The scattering length of the potential e^(−r) − r²e^(−4r) in the s wave, bounded by its Born series

In the continuum in three dimensions, H = −∇² + g v(r) (ħ = 1, mass ½), with v(r) = e^(−r) − r²e^(−4r). At zero energy and ℓ = 0 the radial function R approaches 1 − a/r. How tightly do N Born terms confine a at g = −1.18 and g = 8, and what changes with v multiplied by e^(−r)?

Bounds are rounded outwards (lower ones down, upper ones up), as is the limit on the eigenvalues x, but coefficients in formulas go to the nearest. Percentages, except shares of μ, come from the printed numbers.

Expand r R = Σ(−g)ⁿfₙ from the free solution f₀ = r. Later orders are bounded and solve −fₙ₊₁″ = v fₙ with fₙ₊₁(0) = 0. Then a = m₀g − m₁g² + m₂g³ − …, with mₙ = fₙ₊₁(∞).

v f₀ = r e^(−r) − r³e^(−4r)
f₁ = 253/128 − (2 + r)e^(−r) + (3/128 + 9r/128 + 3r²/32 + r³/16)e^(−4r)
m₀ = 253/128 ≈ 1.976563
m₁ ≈ 1.210409, m₂ ≈ 0.8068699, m₃ ≈ 0.5442992, m₄ ≈ 0.3679193, m₅ ≈ 0.2487868, m₆ ≈ 0.1682410

These are moments of a positive measure μ on the eigenvalues x of the Birman–Schwinger kernel K = √v (−∇²)⁻¹ √v, and a = ∫ g dμ/(1 + gx). Here Tr K = 125/128 ≈ 0.97656 and Tr K² ≈ 0.47773, which exceeds each x², so 0 < x < 1/1.44. For g > −1.44, Jensen's inequality for dμ shows that (253g/128)/(1 + 0.612381g) is below a for repulsion and above it for attraction. For x dμ it gives a ≤ 253g/128 − 1.21041g²/(1 + 0.666609g). For (1 − 1.44x)dμ, whose mean is (m₁ − 1.44m₂)/(m₀ − 1.44m₁) ≈ 0.207714, it gives a ≥ 0.333251g/(1 + 0.207714g) + 1.64331g/(1 + 25g/36). With m₀m₂ − m₁² ≈ 0.12974, m₀m₃ − m₁m₂ ≈ 0.099199 and m₁m₃ − m₂² ≈ 0.0077856, the two-point Gauss rule sharpens the first formula to (253g/128 + 0.300879g²)/(1 + 0.764604g + 0.0600102g²). Decimals are shown rounded, while these formulas, the Born sums and the bounds use unrounded ones. The tables use such rules for N moments, fixing nodes at the ends of the range as needed (Radau, Lobatto), and gaps are relative to a as found by direct integration.

At g = −1.18 the sector has no bound state, since 1.18 < 1.44:
N | Born sum | lower | upper | gap
1 | −2.332 | −13.0 | −2.3 | 101%
2 | −4.018 | −11.7 | −8.4 | 31%
3 | −5.343 | −11.27 | −10.23 | 9.8%
4 | −6.399 | −10.97 | −10.552 | 4.0%
5 | −7.240 | −10.612 | −10.56430 | 0.45%
6 | −7.912 | −10.5674 | −10.564884 | 0.024%
7 | −8.448 | −10.564944 | −10.56489547 | 0.00046%
Direct integration (uncertified) gives −10.56489573, so the four-term sum misses by 39% and the Gauss rule by 0.12%.

At g = 8 the series diverges, its radius being below m₀/m₁ ≈ 1.633:
N | Born sum | lower | upper | gap
1 | 15.81 | 2.41 | 15.9 | 417%
2 | −61.65 | 2.68 | 4.00 | 41%
3 | 351.5 | 3.00 | 3.59 | 18%
4 | −1878 | 3.200 | 3.45 | 7.7%
5 | 10180 | 3.207 | 3.2410 | 1.1%
6 | −55040 | 3.23240 | 3.2393 | 0.21%
7 | 297800 | 3.23252 | 3.233139 | 0.019%
Direct integration (uncertified) gives 3.233052, so the upper bound has 87% of the slack at N = 4.

With v multiplied by e^(−r):
v f₀ = r e^(−2r) − r³e^(−5r)
f₁ = 3029/12500 − (1/4 + r/4)e^(−2r) + (24/3125 + 18r/625 + 6r²/125 + r³/25)e^(−5r)
m₀ = 3029/12500 = 0.24232
m₁ ≈ 0.03627954, m₂ ≈ 0.005921307, m₃ ≈ 0.0009784574
Now Tr K = 601/2500 = 0.2404 and Tr K² ≈ 0.028720, so 0 < x < 1/5.9. For g > −5.9, 0.0392895g/(1 + 0.0475340g) + 0.203030g/(1 + 10g/59) ≤ a ≤ 3029g/12500 − 0.0362795g²/(1 + 0.163213g). At g = −1.18 that is −0.348587 ≤ a ≤ −0.348502, around the integrated −0.34853990, a gap of 0.024% instead of 9.8%. The Gauss rule (3029g/12500 + 0.00921940g²)/(1 + 0.187764g + 0.00367563g²) gives a ≤ −0.34853960. Numerically, the largest x is 1/6.036 instead of 1/1.479, and its share of μ 89% again.